Effective mass along ∇y from the ground state's density, in a rectangular lattice with plane group pm

In the infinite continuum, H = −∇² + (∇²√ρ)/√ρ has ground state √ρ, where

ρ = 1 + 0.15 C₁ − 0.3 C₂ + 0.35 C₃
C₁ = cos x
C₂ = sin y
C₃ = cos x cos y

The coordinates are the phases of the reciprocal basis vectors, in which ∇² = ∂x² + 1.5∂y². For small k along ∇y the lowest band is φ|k|². Bound φ = m/m*, which is also a mean-field condensate's superfluid fraction at this density.

Bounds are rounded outwards (lower ones down, upper ones up). Percentages come from the printed numbers.

For periodic u, the state √ρ exp(iκ(y + u)) has energy κ²J, where J = ⟨ρ|∇(y + u)|²⟩ is a mean over the cell. The best u is exact to order κ², so φ = min J/1.5. Subdividing the cell proves 0.38 ≤ ρ ≤ 1.62, so φ ≥ 0.38. By Cauchy–Schwarz, any conserved current also gives a lower bound. A uniform one gives φ ≥ 1/⟨1/ρ⟩ ≥ 0.90, and straight streamlines (Leggett) the mean of each line's harmonic mean, φ ≥ 0.91. At fixed y, ρ averages to 1 − 0.3 sin y, so the best u(y) gives the harmonic mean of that, φ ≤ 0.954.

Any u has a residual r = ∇·ρ∇(y + u), and correcting it would lower J by exactly ⟨r (−∇·ρ∇)⁻¹ r⟩. Replacing ρ there by its extremes puts the minimum between J − R/0.38 and J − R/1.62, where R = ⟨r (−∇²)⁻¹ r⟩. These nine waves are needed, with −∇²f = tf:

wave | t | mean square
f₁ = cos y | 1.5 | 1/2
f₂ = cos x sin y | 2.5 | 1/4
f₃ = cos x | 1 | 1/2
f₄ = sin y | 1.5 | 1/2
f₅ = cos x cos y | 2.5 | 1/4
f₆ = cos 2x sin y | 5.5 | 1/4
f₇ = sin 2y | 6 | 1/2
f₈ = cos x cos 2y | 7 | 1/4
f₉ = cos 2x sin 2y | 10 | 1/4

∇y·∇C₁ = 0, ∇y·∇C₂ = 1.5 f₁ and ∇y·∇C₃ = −1.5 f₂. So u = 0 has r = −0.45 f₁ − 0.525 f₂ and R = 0.45²×(1/2)/1.5 + 0.525²×(1/4)/2.5 ≈ 0.09506, giving 0.833 ≤ φ ≤ 0.961, which gains nothing from below. Next vary u in f₁ and f₂.

−∇·(C₁∇f₁) = (3/2) f₅
−∇·(C₂∇f₁) = (3/2) f₇
−∇·(C₃∇f₁) = (3/2) f₈
−∇·(C₁∇f₂) = (3/4) f₄ + (7/4) f₆
−∇·(C₂∇f₂) = (1/2) f₃ − 2 f₈
−∇·(C₃∇f₂) = (3/4) f₇ + (5/4) f₉

With coefficients c₁ and c₂, J = 1.5 + 0.45 c₁ + 0.2625 c₂ + 0.75 c₁² + 0.625 c₂². Near its minimum, u = −0.3 f₁ − 0.21 f₂ has J ≈ 1.40494 and
r = −0.0315 f₃ + 0.023625 f₄ + 0.0675 f₅ + 0.055125 f₆ − 0.079875 f₇ + 0.2835 f₈ + 0.091875 f₉.
Then R ≈ 0.00489 (its largest parts being 59% from f₈, 11% from f₇ and 10% from f₃), so 0.9280 ≤ φ ≤ 0.9347. The best u has the symmetry of ∇y·∇ρ, and all such waves up to a cutoff give:

symmetrized waves in u | J/1.5 ≤ | φ ≥ | φ ≤ | width/(1 − φ) | time
5 with t ≤ 2.5 | 0.9359 | 0.9290 | 0.9343 | 7.9% | 1 ms
13 with t ≤ 9 | 0.93326 | 0.93245 | 0.93307 | 0.92% | 0.9 ms
30 with t ≤ 22 | 0.932916 | 0.932890 | 0.932910 | 0.030% | 13 ms
69 with t ≤ 49.5 | 0.93290373 | 0.93290359 | 0.93290370 | 0.00016% | 6 ms

So 1.07192200 ≤ m*/m ≤ 1.07192213. Second order in ρ − 1 gives 1 − 0.09506/1.5, which is provably too high, by about 5.5% of 1 − φ. Along ∇x, φ lies in [0.9751, 0.9752], so that direction is lighter.

Changing the modulation gives:

ρ | second order | certified φ
1 + 0.075 C₁ − 0.15 C₂ + 0.175 C₃ | 0.9842 | [0.9839, 0.9840]
1 − 0.3 C₂ + 0.35 C₃ | 0.9366 | [0.9336, 0.9337]
1 + 0.15 C₁ + 0.35 C₃ | 0.9816 | [0.9810, 0.9811]
1 + 0.15 C₁ − 0.3 C₂ | 0.9550 | [0.9535, 0.9536]